A lower bound from an effective Hamiltonian: 7 electrons in 5 orbitals of the ketenyl radical

The ketenyl radical (C₂HO, SMILES [CH]=C=O, with its heavy atoms numbered from the left). It lies along z. Bond lengths in Å: C1–C2 1.25; C2–O 1.18. We keep 7 electrons in 5 localized ROHF/cc-pVDZ orbitals of the doublet, and freeze the other 14. Filled in the mean field: 1 = sp(O), 2 = πy(C2–O), 3 = px(O). Half filled: 4 = py(C1) + py(C2) − py(O). Empty: 5 = πy*(C1–C2–O).
H = Σ h_pq E_pq + ½ Σ (pq|rs) (E_pq E_rs − δ_qr E_ps), where E_pq = a†_p↑ a_q↑ + a†_p↓ a_q↓. It is defined by these rounded integrals, in millihartree, with h_pq = h_qp and (pq|rs) = (qp|rs) = (rs|pq). Any others are small, and are set to zero.
h11 = −4410, h22 = −3719, h33 = −3966, h44 = −2209, h55 = −2441, h24 = 539, h25 = −414, h45 = 635
(11|11) = 886, (11|22) = 585, (11|33) = 677, (11|44) = 288, (11|55) = 394, (22|22) = 587, (22|33) = 576, (22|44) = 339, (22|55) = 461, (33|33) = 702, (33|44) = 309, (33|55) = 420, (44|44) = 460, (44|55) = 422, (55|55) = 507
(12|12) = 63, (13|13) = 88, (14|14) = 18, (15|15) = 32, (23|23) = 26, (24|24) = 73, (25|25) = 102, (34|34) = 6, (35|35) = 9, (45|45) = 105
(11|24) = −151, (11|25) = 141, (11|45) = −132, (22|24) = −93, (22|25) = 49, (22|45) = −117, (33|24) = −116, (33|25) = 85, (33|45) = −117, (44|24) = 43, (44|25) = −12, (44|45) = 56, (55|24) = 12, (55|25) = −42, (55|45) = −39
(12|14) = −33, (12|15) = 42, (14|15) = −24, (23|34) = −11, (23|35) = 10, (24|25) = −68, (24|45) = 48, (25|45) = −2, (34|35) = −6

The aim is a lower bound on the lowest doublet level of one symmetry from a small matrix. The search is for the few configurations that have to be treated exactly. The exact low levels and their states were computed first, by diagonalization. No proof relies on them, but they were used to pose the problem, and help to choose the symmetry, where to start, which bounds to try or keep and when to stop. A ket such as |2u2du⟩ is the normalized, spin-adapted configuration with those occupations n1, n2, …, where u and d are single electrons that raise and lower the running spin by ½ (Condon–Shortley phases, creators in orbital order). Numbers are shown rounded, so 0.00 need not be exactly zero, and bounds are rounded outwards. Any number whose inputs aren't all shown comes from unrounded values, and a list of the lowest or largest may stop within a tie.

Setting up
Every term of H conserves the parity of n3 and of n1. E₁ ≤ E₂ ≤ … are the levels of H on the 14 doublet configurations of 7 electrons with n3 even and n1 even.
Measure energies from ⟨222u0|H|222u0⟩ = −15451. The mean field of |222u0⟩, F_pq = h_pq + Σ_r n_r [(pq|rr) − ½(pr|rq)], has F11 = −872, F22 = −596.5, F33 = −566, F44 = −204, F55 = 335.5, F24 = −22.5 and F45 = 29, with the rest at most 1 in size.
The lowest diagonal energies:
  |222u0⟩ at 0
  ⟨2u220|H|2u220⟩ = F44 − F22 + ½(44|44) − (22|44) + ½(24|24) = −204 + 596.5 + ½·460 − 339 + ½·73 = 320
  ⟨2220u|H|2220u⟩ = F55 − F44 + ½(44|44) − (44|55) + ½(45|45) = 335.5 + 204 + ½·460 − 422 + ½·105 = 400
  |2u2du⟩ at 631.5

Round 1
Gershgorin's theorem, with positive weights w, comes from a square (w_g c_f ± w_f c_g)² in the amplitudes of each two coupled configurations. Outside a chosen model space, it puts H above the diagonal matrix G_f = H_ff − R_f/w_f, with R_f = Σ |H_fg| w_g over the others outside. If the model space has m configurations, then by min-max level m + 1 is at least the lowest row G_f.
Take |222u0⟩ as the model space. To reach a target t, start at w = 1 and keep raising each weight to the first whole number above R_f/(H_ff − t).
Take the target t = 0.6 H_ff − 210, the best for the fold below of ten that were tried, each raised by bisection as far as limited weights allow. Three rows fall short, needing 635/338 = 1.9 for |2u220⟩, 541/463 = 1.2 for |2u2du⟩ and 683/644 = 1.1 for |2022u⟩. The weights settle at 26 for |2u220⟩; 19 for |2u2du⟩; 15 for |2022u⟩; 14 for |2u2ud⟩; 12 for |2220u⟩ and |2u202⟩; 11 for |202u2⟩; 5 to 7 for 6 more. For example:
  |2u220⟩: 320 − (171·19 to |2u2du⟩ + 130·14 to |2u2ud⟩ + 3717 to 8 others)/26 = −18
Let i and j run over a model space, and on the span of the other configurations let H be at least a diagonal matrix with entries b_f > e. Completing the square in their amplitudes folds them into the effective Hamiltonian M_ij = H_ij − Σ_f H_if H_fj/(b_f − e) (Löwdin's partitioning). As H − e has no more negative eigenvalues than M − e, and M falls as e rises, level k is at least the lesser of e and M's k-th eigenvalue.
Fold into |222u0⟩, with b_f = 0.6 H_ff − 210 and e = −43. This e is a round value near the best one, which was found numerically. The largest terms:
  |2u2ud⟩: coupling −28; H_ff = 692.5, b_f − e = 248.5
  |2u2du⟩: coupling 52; H_ff = 631.5, b_f − e = 212
  |2022u⟩: coupling 68; H_ff = 1086, b_f − e = 485
  |202u2⟩: coupling 102; H_ff = 1318, b_f − e = 624
Then:
  M11 = 0 − 102²/624 − 52²/212 − 68²/485 − … = −43.64
So E₁ ≥ −43.7.
A configuration with the coupling v to M's eigenvector costs the bound v²/(b_f − e), against a second-order estimate of v²/(H_ff − e). Moving it into the model space should save about the difference, but moving in a low configuration may instead raise every b_f.
Candidates:
  |2u220⟩: H_ff = 320, v = 1, cost 0.040, estimate 0.003
  |2u2du⟩: H_ff = 631.5, v = 52, cost 13, estimate 4.0
  |202u2⟩: H_ff = 1318, v = 102, cost 17, estimate 7.6
Moving in each one, with a new scan of the targets for each:
  |2u220⟩, with t = 0.5 H_ff + 40: E₁ ≥ −40.2
  |2u2du⟩, with t = 0.6 H_ff − 120: E₁ ≥ −30.1
  |202u2⟩, with t = 0.7 H_ff − 250: E₁ ≥ −39.8

Round 2
Take |222u0⟩ and |2u2du⟩ as the model space.
Take the target t = 0.6 H_ff − 120. Three rows fall short, needing 464/248 = 1.9 for |2u220⟩, 474/397 = 1.2 for |2u2ud⟩ and 615/569 = 1.1 for |2202u⟩. The weights settle at 23 for |2u220⟩; 16 for |2u2ud⟩; 12 for |2220u⟩, |2u202⟩ and |2022u⟩; 11 for |202u2⟩; 8 for |2202u⟩; 7 for |220u2⟩ and |0222u⟩; 6 for |022u2⟩; 5 for |2u022⟩ and |0u222⟩. For example:
  |2u220⟩: 320 − (130·16 to |2u2ud⟩ + 105·12 to |2u202⟩ + 2209 to 7 others)/23 = 79
Fold into |222u0⟩ and |2u2du⟩, with b_f = 0.6 H_ff − 120 and e = −30.1. The largest terms:
  |2220u⟩: couplings 1, −44; H_ff = 400, b_f − e = 150
  |2u220⟩: couplings 1, −171; H_ff = 320, b_f − e = 102
  |2u202⟩: couplings 2, 40; H_ff = 952, b_f − e = 481
  |2022u⟩: couplings 68, 148; H_ff = 1086, b_f − e = 562
  |202u2⟩: couplings 102, 14; H_ff = 1318, b_f − e = 701
Then:
  M11 = 0 − 102²/701 − 68²/562 − 28²/326 − … = −27.0
  M22 = 631.5 − 171²/102 − 148²/562 − 44²/150 − … = 285.7
  M12 = 51.6 − 68·148/562 − 102·14/701 + 171/102 + … = 31.2
M's lower triangle:
  |222u0⟩: −27.0
  |2u2du⟩: 31.2, 285.7
Its eigenvalues are −30.1 and 288.8. So E₁ ≥ −30.1.
The eigenvector for E₁ is (1.00, −0.10). Candidates:
  |2220u⟩: H_ff = 400, v = 5.3, cost 0.19, estimate 0.065
  |2u220⟩: H_ff = 320, v = 17.81, cost 3.1, estimate 0.91
  |2022u⟩: H_ff = 1086, v = 53, cost 5.0, estimate 2.5
  |202u2⟩: H_ff = 1318, v = 100, cost 14, estimate 7.4
Moving in each pair, with a new scan of the targets for each, but keeping equal weights where they do nearly as well:
  |2220u⟩ and |2u220⟩, with t = 0.5 H_ff + 140: E₁ ≥ −26.59
  |2220u⟩ and |2022u⟩, with t = 160: E₁ ≥ −27.25
  |2220u⟩ and |202u2⟩, with t = 130: E₁ ≥ −25.91
  |2u220⟩ and |2022u⟩, with equal weights: E₁ ≥ −26.70
  |2u220⟩ and |202u2⟩, with equal weights: E₁ ≥ −25.86
  |2022u⟩ and |202u2⟩, with t = 150: E₁ ≥ −23.48

Round 3
Take |222u0⟩, |2u2du⟩, |2022u⟩ and |202u2⟩ as the model space.
Take the target t = 150. One row falls short, needing 376/170 = 2.2 for |2u220⟩. The weights settle at 3 for |2u220⟩; 2 for |2u2ud⟩; 1 elsewhere. For example:
  |2u220⟩: 320 − (130·2 to |2u2ud⟩ + 105 to |2u202⟩ + 141 to 5 others)/3 = 151
Fold into |222u0⟩, |2u2du⟩, |2022u⟩ and |202u2⟩, with b_f = G_f and e = −23.48. The largest terms:
  |2220u⟩: couplings 1, −44, 73, 68; H_ff = 400, b_f − e = 214
  |2u220⟩: couplings 1, −171, −86, 2; H_ff = 320, b_f − e = 175
  |2u2ud⟩: couplings −28, −2.6, −2.4, 142; H_ff = 692.5, b_f − e = 421
  |2u202⟩: couplings 2, 40, −48, 75; H_ff = 952, b_f − e = 392
  |0222u⟩: couplings 24, 47, 63, 0; H_ff = 2047, b_f − e = 1261
  |022u2⟩: couplings 32, 30, 0, 63; H_ff = 2296, b_f − e = 1520
Then:
  M11 = 0 − 28²/421 − 32²/1520 − 24²/1261 − … = −3.21
  M22 = 631.50 − 171²/175 − 44²/214 − 40²/392 − … = 447.98
  M33 = 1086 − 86²/175 − 73²/214 − 48²/392 − … = 1007.62
  M44 = 1318 − 142²/421 − 68²/214 − 75²/392 − … = 1230.00
  M23 = 148.49 − 171·86/175 + 44·73/214 + 40·48/392 + … = 80.84
M's lower triangle:
  |222u0⟩: −3.21
  |2u2du⟩: 50.65, 447.98
  |2022u⟩: 66.74, 80.84, 1007.62
  |202u2⟩: 109.15, 22.03, −195.55, 1230.00
Its eigenvalues are −23.47, 435.38, 923.54 and 1346.94. So E₁ ≥ −23.48.

A trial state for E₁
Let ψ be the normalized lowest state in a trial space of selected configurations, with the mean μ (an upper bound), the residual r = (H − μ)ψ and the variance σ² = |r|². Select |222u0⟩, |2u2du⟩, |2022u⟩ and |202u2⟩. Then μ = −16.48 and σ² = 2860. Here ψ = 0.99|222u0⟩ − 0.08|202u2⟩ − 0.07|2022u⟩ − 0.06|2u2du⟩.
The largest |r| are 40 on |2u2ud⟩, 25 on |022u2⟩ and 17 on |2u220⟩. Add all above 10, which takes the trial space from four to eight configurations. Then μ = −21.49 and σ² = 105.

Result
So E₁ lies in [−23.48, −21.4], a window of 2.08. Diagonalization gives E₁ = −21.607 and E₂ = 190 (computed).